Temple and Schur bounds for Fe₃Mn₂ as a 5-site fragment of the triangular lattice

Sites 1, 2 are Mn³⁺ (s = 2); sites 3, 4, 5 are Fe³⁺ (s = 5/2). H = Σ J Sᵢ·Sⱼ over 6 bonds (model values, cm⁻¹):
J = 30 on 2–4
J = 20 on 2–3, 3–5, 4–5
J = 10 on 3–4
J = −4 on 1–2
Bound E(S), the lowest energy of total spin S, and find the ground state's spin.

Bounds are rounded outwards (lower ones down, upper ones up), and the squared elements w and the terms of Schur's sum are rounded up. Errors and differences come from the printed numbers.

With S(…) summing spins, H is H₀ = 10 S₃·S₄ + 20 S(2,5)·S(3,4) plus V = −4 S₁·S₂ + 10 S₂·S₄. If S(2,5), S(3,4) and S(2,3,4,5) have spins a, b and c, H₀ has Kambe's levels ε = −10 a(a+1) − 5 b(b+1) + 10 c(c+1) − 87.5. Piece by piece,
  −4 S₁·S₂ ≥ −4×2×2 = −16
  10 S₂·S₄ ≥ −10×2×(5/2 + 1) = −70
So V ≥ −16 − 70 = −86.

By Weyl, a sector's nth level is at least its nth ε − 86; ρ is this bound for n = 2. Its first Kambe state has ⟨H⟩ = η ≥ E, where each bond of V adds J × projection factors × the dot product of the groups it joins. V's squared elements w to other states follow from 6j symbols, and only nonzero ones are listed. Temple gives E ≥ η − Σw/(ρ − η) if η < ρ. The Schur complement gives E ≥ L if L < ρ and Σ w/(ε − 86 − L) ≤ η − L.

S = 3/2, 70 multiplets: (a, b, c) = (9/2, 5, 1/2) at ε = −477.5, (9/2, 5, 3/2) at −447.5, (9/2, 4, 1/2) at −427.5, (9/2, 4, 3/2) at −397.5, …
  η = −477.5 − 4×(−4/3)×(−3/2) + 10×(4/9)×(1/2)×(−27) = −545.5, and ρ = −533.5.
  To (9/2, 5, 3/2) at −447.5: w = 4²×16/3 < 85.34
  To (9/2, 4, 1/2) at −427.5: w = 10²×11/81 < 13.59
  To (7/2, 5, 3/2) at −357.5: w = 4²×5/3 < 26.67
  To (7/2, 4, 1/2) at −337.5: w = 10²×275/162 < 169.8
  Temple: E ≥ −545.5 − 295.4/12 ≥ −570.12, worse than Weyl's −563.5.
  Schur: L = −552.03 works, as 85.34/18.53 + 13.59/38.53 + 26.67/108.53 + 169.8/128.53 ≤ 4.606 + 0.353 + 0.246 + 1.322 = 6.527 ≤ 6.53.

S = 5/2, 90 multiplets: (a, b, c) = (9/2, 5, 1/2) at ε = −477.5, (9/2, 5, 3/2) at −447.5, (9/2, 4, 1/2) at −427.5, (9/2, 4, 3/2) at −397.5, …
  η = −477.5 − 4×(−4/3) + 10×(4/9)×(1/2)×(−27) = −3193/6, between −532.167 and −532.166, and ρ = −533.5.
  To (9/2, 5, 3/2) at −447.5: w = 4²×224/27 < 132.8
  To (9/2, 4, 1/2) at −427.5: w = 10²×11/81 < 13.59
  To (7/2, 5, 3/2) at −357.5: w = 4²×70/27 < 41.49
  To (7/2, 4, 1/2) at −337.5: w = 10²×275/162 < 169.8
  Temple fails, as η ≥ ρ.
  Schur: L = −545.48 works, as 132.8/11.98 + 13.59/31.98 + 41.49/101.98 + 169.8/121.98 ≤ 11.086 + 0.425 + 0.407 + 1.393 = 13.311 ≤ 13.313.

S = 1/2, 38 multiplets: (a, b, c) = (9/2, 5, 3/2) at ε = −447.5, (9/2, 4, 3/2) at −397.5, (9/2, 5, 5/2) at −397.5, (7/2, 5, 3/2) at −357.5, …
  η = −447.5 − 4×(−4/45)×(−9/2) + 10×(4/9)×(1/2)×(−51/2) = −15173/30, between −505.7667 and −505.7666, and ρ = −483.5.
  To (9/2, 4, 3/2) at −397.5: w = 10²×128/243 < 52.675
  To (9/2, 5, 5/2) at −397.5: w = 4²×832/675 < 19.722
  To (7/2, 5, 3/2) at −357.5: w = (−12×4 − 5×10)²×1/45 < 213.43
  To (7/2, 4, 3/2) at −307.5: w = 10²×385/243 < 158.44
  To (7/2, 5, 5/2) at −307.5: w = 4²×28/135 < 3.3186
  Temple: E ≥ −505.7667 − 447.5856/22.2666 ≥ −525.87.
  Schur: L = −512.69 works, as 52.675/29.19 + 19.722/29.19 + 213.43/69.19 + 158.44/119.19 + 3.3186/119.19 ≤ 1.8046 + 0.6757 + 3.0847 + 1.3294 + 0.0279 = 6.9223 ≤ 6.9233.

S = 7/2, 95 multiplets: (a, b, c) = (9/2, 5, 3/2) at ε = −447.5, (9/2, 4, 3/2) at −397.5, (9/2, 5, 5/2) at −397.5, (7/2, 5, 3/2) at −357.5, …
  η = −447.5 − 4×(−4/45)×3 + 10×(4/9)×(1/2)×(−51/2) = −503.1, and ρ = −483.5.
  To (9/2, 4, 3/2) at −397.5: w = 10²×128/243 < 52.68
  To (9/2, 5, 5/2) at −397.5: w = 4²×1664/225 < 118.4
  To (7/2, 5, 3/2) at −357.5: w = (−8×4 + 5×10)²×1/45 = 7.2
  To (7/2, 4, 3/2) at −307.5: w = 10²×385/243 < 158.5
  To (7/2, 5, 5/2) at −307.5: w = 4²×56/45 < 19.92
  Temple: E ≥ −503.1 − 356.7/19.6 ≥ −521.30.
  Schur: L = −510.96 works, as 52.68/27.46 + 118.4/27.46 + 7.2/67.46 + 158.5/117.46 + 19.92/117.46 ≤ 1.919 + 4.312 + 0.107 + 1.35 + 0.17 = 7.858 ≤ 7.86.

Diagonalization certifies −548.7342 ≤ E(3/2) ≤ −548.7341. Errors from that upper end, relative to η − E ≈ −545.5 + 548.7341 = 3.2341, with Schur and Ritz keeping the lowest Kambe states exactly:
  Weyl: ≥ −563.5 (457%)
  Temple: ≥ −570.12 (661%)
  1 state: ≥ −552.03 (102%), ≤ −545.5 (100%)
  2 states: ≥ −549.36 (19%), ≤ −547.51 (38%)
  3 states: ≥ −549.10 (11%), ≤ −547.67 (33%)
  5 states: ≥ −549.05 (9.8%), ≤ −547.74 (31%)
  9 states: ≥ −548.758 (0.74%), ≤ −548.668 (2.0%)
  16 states: ≥ −548.7375 (0.11%), ≤ −548.722 (0.37%)
Second-order perturbation theory, −545.5 − 85.34/30 − 13.59/50 − 26.67/120 − 169.8/140 ≈ −550.05, is too low by 41% of η − E.

For other spins Weyl gives E(9/2) ≥ −483.5 from (9/2, 5, 5/2), E(11/2) ≥ −413.5 from (9/2, 5, 7/2), E(13/2) ≥ −323.5 from (9/2, 5, 9/2), and no less for the rest. So S = 3/2 is lowest, by between −545.48 + 548.7341 = 3.2541 and −532.166 + 548.7342 = 16.5682 cm⁻¹.